Which excitation classes a density-matrix bound needs: singlet p-xylylene (C₈H₈), (8e, 8o)

The model geometry, chosen for the singlet, is planar D2h, with these bond lengths in Å: C1–C2, C5–C6 1.35; C2–C3, C2–C8, C4–C5, C5–C7 1.45; C3–C4, C7–C8 1.34; C1–H1, C1–H2, C6–H5, C6–H6 1.08; C3–H3, C4–H4, C7–H7, C8–H8 1.08. Angles: C4–C3–C2 122°, H3–C3–C2 117°, H1–C1–C2 122°. H is the Coulomb Hamiltonian of 8 electrons in the 8 natural orbitals of a ¹Ag CASSCF/6-31G solution, with 24 inner orbitals (8 ag, 4 b₃g, 7 b₁u, 5 b₂u) kept full. This finite model is defined by its integrals in double precision, and its lower bounds say nothing about the continuum.

Orbitals (D2h labels; main atomic weights):
1 (b₃u): π(C–C); C3/C4/C7/C8 2p 59%, C2/C5 2p 32%
2 (b₂g): π(C1–C2, C5–C6); C2/C5 2p 52%, C1/C6 2p 38%
3 (b₁g): π(C3–C4, C7–C8); C3/C4/C7/C8 2p 100%
4 (b₃u): mixed π; C1/C6 2p 55%, C3/C4/C7/C8 2p 31%
5 (b₂g): mixed π; C1/C6 2p 53%, C3/C4/C7/C8 2p 33%
6 (au): π*(C3–C4, C7–C8); C3/C4/C7/C8 2p 100%
7 (b₃u): π*(C1–C2, C5–C6); C2/C5 2p 54%, C1/C6 2p 35%
8 (b₂g): π*(C–C); C3/C4/C7/C8 2p 57%, C2/C5 2p 34%

The determinant Φ with occupations |22220000⟩ lies at −307.4353 hartree. E is H's lowest singlet eigenvalue, in millihartree (mEh) from there, and −E will be called the correlation energy. If operators are sorted by whether each index is filled or empty in Φ, which classes tighten the lower bound?

Energy bounds are rounded outwards (lower ones down, upper ones up). The gaps and percentages that follow come from the printed numbers.

⟨H⟩ is linear in the one- and two-electron density matrices (the moments), so its minimum under conditions that every state obeys is a lower bound, here certified in interval arithmetic. The minimizing moments are called the optimum. With annihilators a, occupations n = a†a and their total N, ⟨B†B⟩ ≥ 0 for any linear combination B of monomials aa (D), a†a† (Q) or a†a (G). For aaa (T1) or a†aa (T2), the three-electron terms cancel in ⟨B†B + BB†⟩ ≥ 0. The moments are spin-invariant, and obey the sum rules ⟨X(N − 8)⟩ = ⟨XS_z⟩ = 0 for X = 1 or a†a.

Full CI (480 ¹Ag functions) gives a state Ψ with the leading weights |22220000⟩ 0.801, |22202000⟩ 0.048, |21211010⟩ 0.033, |22111100⟩ 0.018, |22020200⟩ 0.013, |12211001⟩ 0.0080 and occupations 1.948, 1.918, 1.906, 1.805, 0.203, 0.094, 0.080, 0.046. Ψ proves E ≤ −122.393 and is numerically exact, so a lower bound's gap to that is its own slack. DQG gives E ≥ −137.91 in 0.3 s, a gap of 15.517 mEh, or 13% of the correlation energy.

Write o for an annihilator on the filled orbitals 1, 2, 3 and 4, and v for one on the empty 5, 6, 7 and 8. The column Φ has ⟨B†B⟩, or ⟨B†B + BB†⟩, in Φ for a monomial B on distinct spin orbitals. Moments are uncertified. Barring one class of monomials from the B of DQG gives:
class | monomials | Φ | E ≥ without it | factor on the gap
oo (D) | C(8,2) = 28 | 1 | −140.83 | ×1.19
ov (D) | 8×8 = 64 | 0 | −140.68 | ×1.18
vv (D) | C(8,2) = 28 | 0 | −140.88 | ×1.19
o†o† (Q) | C(8,2) = 28 | 0 | −139.89 | ×1.13
o†v† (Q) | 8×8 = 64 | 0 | −139.76 | ×1.12
v†v† (Q) | C(8,2) = 28 | 1 | −139.80 | ×1.12
o†o (G) | 8×8 = 64 | 0 | −397 | ×17.7
o†v (G) | 8×8 = 64 | 0 | −306.2 | ×11.8
v†o (G) | 8×8 = 64 | 1 | −262.5 | ×9.03
v†v (G) | 8×8 = 64 | 0 | −423 | ×19.4

Without vv, the optimum violates D, for example on orbitals 4, 5 [mixed π] and 8 [π*(C–C)]. Take B₁ = a₄↓a₄↑, B₂ = a₅↓a₅↑ and B₃ = a₈↓a₈↑.
rounded mean of | Ψ | optimum
B₁†B₁ = n₄↑n₄↓ | 0.864 | 0.868
B₂†B₂ = n₅↑n₅↓ | 0.061 | 0.084
B₃†B₃ = n₈↑n₈↓ | 0.004 | 0.008
B₁†B₂ = a†₄↑a†₄↓a₅↓a₅↑ | −0.210 | −0.273
B₁†B₃ = a†₄↑a†₄↓a₈↓a₈↑ | −0.020 | −0.034
B₂†B₃ = a†₅↑a†₅↓a₈↓a₈↑ | 0.008 | −0.008
For B = B₁ + 3B₂ + 2B₃, the last column gives ⟨B†B⟩ = 0.868 + 9×0.084 + 4×0.008 − 6×0.273 − 4×0.034 − 12×0.008 = −0.214, against 0.185 in Ψ.

Without o†o†, the optimum violates Q, for example on orbitals 1 [π(C–C)] and 4, 5 [mixed π]. Take B₁ = a†₅↑a†₅↓, B₂ = a†₄↑a†₄↓ and B₃ = a†₁↑a†₁↓.
rounded mean of | Ψ | optimum
B₁†B₁ = (1−n₅↑)(1−n₅↓) = 1 − n₅↑ − n₅↓ + n₅↑n₅↓ | 0.858 | 0.854
B₂†B₂ = (1−n₄↑)(1−n₄↓) = 1 − n₄↑ − n₄↓ + n₄↑n₄↓ | 0.059 | 0.086
B₃†B₃ = (1−n₁↑)(1−n₁↓) = 1 − n₁↑ − n₁↓ + n₁↑n₁↓ | 0.006 | 0.011
B₁†B₂ = a₅↓a₅↑a†₄↑a†₄↓ = a†₄↑a†₄↓a₅↓a₅↑ | −0.210 | −0.272
B₁†B₃ = a₅↓a₅↑a†₁↑a†₁↓ = a†₁↑a†₁↓a₅↓a₅↑ | −0.027 | −0.038
B₂†B₃ = a₄↓a₄↑a†₁↑a†₁↓ = a†₁↑a†₁↓a₄↓a₄↑ | 0.010 | −0.006
For B = B₁ + 3B₂ + 2B₃, the last column gives ⟨B†B⟩ = 0.854 + 9×0.086 + 4×0.011 − 6×0.272 − 4×0.038 − 12×0.006 = −0.184, against 0.165 in Ψ.

Without v†v, the optimum violates G, for example on orbitals 1 [π(C–C)], 5 [mixed π], 7 [π*(C1–C2, C5–C6)] and 8 [π*(C–C)]. Take B₁ = a†₇↑a₈↑, B₂ = a†₁↑a₅↑ and B₃ = a†₇↓a₅↓.
rounded mean of | Ψ | optimum
B₁†B₁ = (1−n₇↑)n₈↑ = n₈↑ − n₇↑n₈↑ | 0.022 | 0.206
B₂†B₂ = (1−n₁↑)n₅↑ = n₅↑ − n₁↑n₅↑ | 0.010 | 0.130
B₃†B₃ = n₅↓(1−n₇↓) = n₅↓ − n₅↓n₇↓ | 0.097 | 0.127
B₁†B₂ = a†₈↑a₇↑a†₁↑a₅↑ = a†₁↑a†₈↑a₇↑a₅↑ | 0.000 | −0.220
B₁†B₃ = a†₈↑a₇↑a†₇↓a₅↓ = a†₇↓a†₈↑a₇↑a₅↓ | −0.007 | 0.171
B₂†B₃ = a†₅↑a₁↑a†₇↓a₅↓ = a†₅↑a†₇↓a₅↓a₁↑ | −0.001 | 0.178
For B = B₁ + B₂ − B₃, the last column gives ⟨B†B⟩ = 0.206 + 0.130 + 0.127 − 2×0.220 − 2×0.171 − 2×0.178 = −0.675, against 0.145 in Ψ.

Now add one three-index class to DQG. An eigenvalue is the least value of a condition's mean square over B with coefficients of norm 1, here at the DQG optimum (– if above −10⁻⁵).
class | monomials | Φ | eigenvalue | E ≥ | gap closed
ooo (T1) | C(8,3) = 56 | 1 | – | −137.91 | 0%
oov (T1) | C(8,2)×8 = 224 | 0 | −0.011 | −135.04 | 18%
ovv (T1) | 8×C(8,2) = 224 | 0 | −0.011 | −135.04 | 18%
vvv (T1) | C(8,3) = 56 | 1 | – | −137.91 | 0%
o†oo (T2) | 8×C(8,2) = 224 | 0 | −0.0092 | −137.60 | 2.0%
o†ov (T2) | 8×8×8 = 512 | 0 | −0.014 | −135.19 | 18%
o†vv (T2) | 8×C(8,2) = 224 | 1 | – | −137.91 | 0%
v†oo (T2) | 8×C(8,2) = 224 | 1 | – | −137.91 | 0%
v†ov (T2) | 8×8×8 = 512 | 0 | −0.014 | −135.14 | 18%
v†vv (T2) | 8×C(8,2) = 224 | 0 | −0.010 | −137.53 | 2.4%

Within ovv, the DQG optimum violates T1, for example on orbitals 1 [π(C–C)], 2 [π(C1–C2, C5–C6)], 4, 5 [mixed π], 7 [π*(C1–C2, C5–C6)] and 8 [π*(C–C)]. Take B₁ = a₈↑a₅↑a₂↑, B₂ = a₇↑a₅↑a₁↑ and B₃ = a₇↑a₅↑a₄↑ (braces are anticommutators).
rounded mean of | Ψ | DQG
{B₁†, B₁} = n₂↑n₅↑n₈↑ + (1−n₂↑)(1−n₅↑)(1−n₈↑) = 1 − n₂↑ − n₅↑ − n₈↑ + n₂↑n₅↑ + n₂↑n₈↑ + n₅↑n₈↑ | 0.0171 | 0.0133
{B₂†, B₂} = n₁↑n₅↑n₇↑ + (1−n₁↑)(1−n₅↑)(1−n₇↑) | 0.0154 | 0.0110
{B₃†, B₃} = n₄↑n₅↑n₇↑ + (1−n₄↑)(1−n₅↑)(1−n₇↑) | 0.0152 | 0.0042
{B₁†, B₂} = [n₅↑ + (1−n₅↑)]a†₂↑a†₈↑a₇↑a₁↑ = a†₂↑a†₈↑a₇↑a₁↑ | −0.0067 | −0.0089
{B₁†, B₃} = [n₅↑ + (1−n₅↑)]a†₂↑a†₈↑a₇↑a₄↑ = a†₂↑a†₈↑a₇↑a₄↑ | −0.0060 | −0.0049
{B₂†, B₃} = [n₅↑n₇↑ − (1−n₅↑)(1−n₇↑)]a†₁↑a₄↑ = −(1 − n₅↑ − n₇↑)a†₁↑a₄↑ | −0.0082 | −0.0077
For B = B₁ + B₂ + B₃, the last column gives ⟨B†B + BB†⟩ = 0.0133 + 0.0110 + 0.0042 − 2×0.0089 − 2×0.0049 − 2×0.0077 = −0.0145, against 0.0059 in Ψ. Alone, this 3×3 block gives E ≥ −137.74, closing 1.1% of the gap.

Two classes in the same B also bring their cross terms. The best six of the 21 pairs within T1 or T2:
pair | their separate shares | E ≥ | gap closed
oov with ovv | 18% and 18% | −131.32 | 42%
o†ov with v†ov | 18% and 18% | −131.61 | 41%
o†ov with v†vv | 18% and 2.4% | −133.01 | 32%
o†oo with v†ov | 2.0% and 18% | −133.11 | 31%
oov with vvv | 18% and 0% | −133.13 | 31%
o†vv with v†ov | 0% and 18% | −133.24 | 30%

Across oov and ovv, the DQG optimum violates T1, for example on orbitals 1 [π(C–C)], 2 [π(C1–C2, C5–C6)], 4, 5 [mixed π] and 7 [π*(C1–C2, C5–C6)]. Take B₁ = a₅↑a₂↓a₂↑, B₂ = a₇↑a₅↑a₁↓, B₃ = a₇↑a₅↑a₄↓ and B₄ = a₅↑a₄↓a₄↑.
rounded mean of | Ψ | DQG
{B₁†, B₁} = n₂↑n₂↓n₅↑ + (1−n₂↑)(1−n₂↓)(1−n₅↑) = 1 − n₂↑ − n₂↓ − n₅↑ + n₂↑n₂↓ + n₂↑n₅↑ + n₂↓n₅↑ | 0.0817 | 0.1001
{B₂†, B₂} = n₁↓n₅↑n₇↑ + (1−n₁↓)(1−n₅↑)(1−n₇↑) | 0.0195 | 0.0124
{B₃†, B₃} = n₄↓n₅↑n₇↑ + (1−n₄↓)(1−n₅↑)(1−n₇↑) | 0.0157 | 0.0097
{B₄†, B₄} = n₄↑n₄↓n₅↑ + (1−n₄↑)(1−n₄↓)(1−n₅↑) | 0.0199 | 0.0086
{B₁†, B₂} = −[n₅↑ + (1−n₅↑)]a†₂↑a†₂↓a₇↑a₁↓ = −a†₂↑a†₂↓a₇↑a₁↓ | 0.0001 | −0.0009
{B₁†, B₃} = −[n₅↑ + (1−n₅↑)]a†₂↑a†₂↓a₇↑a₄↓ = −a†₂↑a†₂↓a₇↑a₄↓ | −0.0030 | 0.0000
{B₁†, B₄} = [n₅↑ + (1−n₅↑)]a†₂↑a†₂↓a₄↓a₄↑ = a†₂↑a†₂↓a₄↓a₄↑ | 0.0196 | 0.0249
{B₂†, B₃} = [n₅↑n₇↑ − (1−n₅↑)(1−n₇↑)]a†₁↓a₄↓ = −(1 − n₅↑ − n₇↑)a†₁↓a₄↓ | −0.0090 | −0.0094
{B₂†, B₄} = −[n₅↑ + (1−n₅↑)]a†₁↓a†₇↑a₄↓a₄↑ = −a†₁↓a†₇↑a₄↓a₄↑ | 0.0001 | 0.0004
{B₃†, B₄} = [n₄↓n₅↑ − (1−n₄↓)(1−n₅↑)]a†₇↑a₄↑ = −(1 − n₄↓ − n₅↑)a†₇↑a₄↑ | −0.0012 | 0.0038
For B = B₁ + 2B₂ + 3B₃ − 3B₄, the last column gives ⟨B†B + BB†⟩ = 0.1001 + 4×0.0124 + 9×0.0097 + 9×0.0086 − 4×0.0009 + 6×0.0000 − 6×0.0249 − 12×0.0094 − 12×0.0004 − 18×0.0038 = −0.0246, against 0.2573 in Ψ. Alone, this 4×4 block gains next to nothing.

Across o†ov and v†ov, the DQG optimum violates T2, for example on orbitals 3 [π(C3–C4, C7–C8)], 4 [mixed π], 6 [π*(C3–C4, C7–C8)] and 7 [π*(C1–C2, C5–C6)]. Take B₁ = a†₄↓a₆↓a₃↑, B₂ = a†₇↑a₆↑a₃↑ and B₃ = a†₇↓a₆↓a₃↑.
rounded mean of | Ψ | DQG
{B₁†, B₁} = n₃↑(1−n₄↓)n₆↓ + (1−n₃↑)n₄↓(1−n₆↓) = n₄↓ − n₃↑n₄↓ + n₃↑n₆↓ − n₄↓n₆↓ | 0.0159 | 0.0095
{B₂†, B₂} = n₃↑n₆↑(1−n₇↑) + (1−n₃↑)(1−n₆↑)n₇↑ | 0.0195 | 0.0063
{B₃†, B₃} = n₃↑n₆↓(1−n₇↓) + (1−n₃↑)(1−n₆↓)n₇↓ | 0.0180 | 0.0048
{B₁†, B₂} = [n₃↑ + (1−n₃↑)]a†₆↓a†₇↑a₆↑a₄↓ = a†₆↓a†₇↑a₆↑a₄↓ | 0.0006 | 0.0045
{B₁†, B₃} = −[n₃↑n₆↓ − (1−n₃↑)(1−n₆↓)]a†₇↓a₄↓ = (1 − n₃↑ − n₆↓)a†₇↓a₄↓ | 0.0004 | 0.0020
{B₂†, B₃} = −[n₃↑ + (1−n₃↑)]a†₆↑a†₇↓a₇↑a₆↓ = −a†₆↑a†₇↓a₇↑a₆↓ | 0.0002 | −0.0045
For B = B₁ − 2B₂ − 2B₃, the last column gives ⟨B†B + BB†⟩ = 0.0095 + 4×0.0063 + 4×0.0048 − 4×0.0045 − 4×0.0020 − 8×0.0045 = −0.0081, against 0.1635 in Ψ. Alone, this 3×3 block gains next to nothing.

From the best pair, classes are added according to the eigenvalue that they expose at the last optimum.
added | eigenvalue | spin-adapted operators | E ≥ | gap over −E | DQG gap closed | seconds
oov, ovv | −0.013 | 176 | −131.32 | 7.3% | 42% | 0.5
ooo | −0.010 | 200 | −128.42 | 4.9% | 61% | 0.6
vvv | −0.0025 | 224 | −127.16 | 3.9% | 69% | 0.7
o†ov, v†oo | −0.0015 | 504 | −126.90 | 3.7% | 71% | 0.8
v†vv | −0.0028 | 592 | −125.90 | 2.9% | 77% | 1
v†ov | −0.0010 | 784 | −124.79 | 2.0% | 85% | 1.6
o†oo | −0.0012 | 872 | −123.902 | 1.2% | 90% | 2.4
o†vv | −0.00036 | 960 | −122.994 | 0.49% | 96% | 3.0

With 18% of the operators, oov and ovv bring 44% of what all of T1 and T2 bring.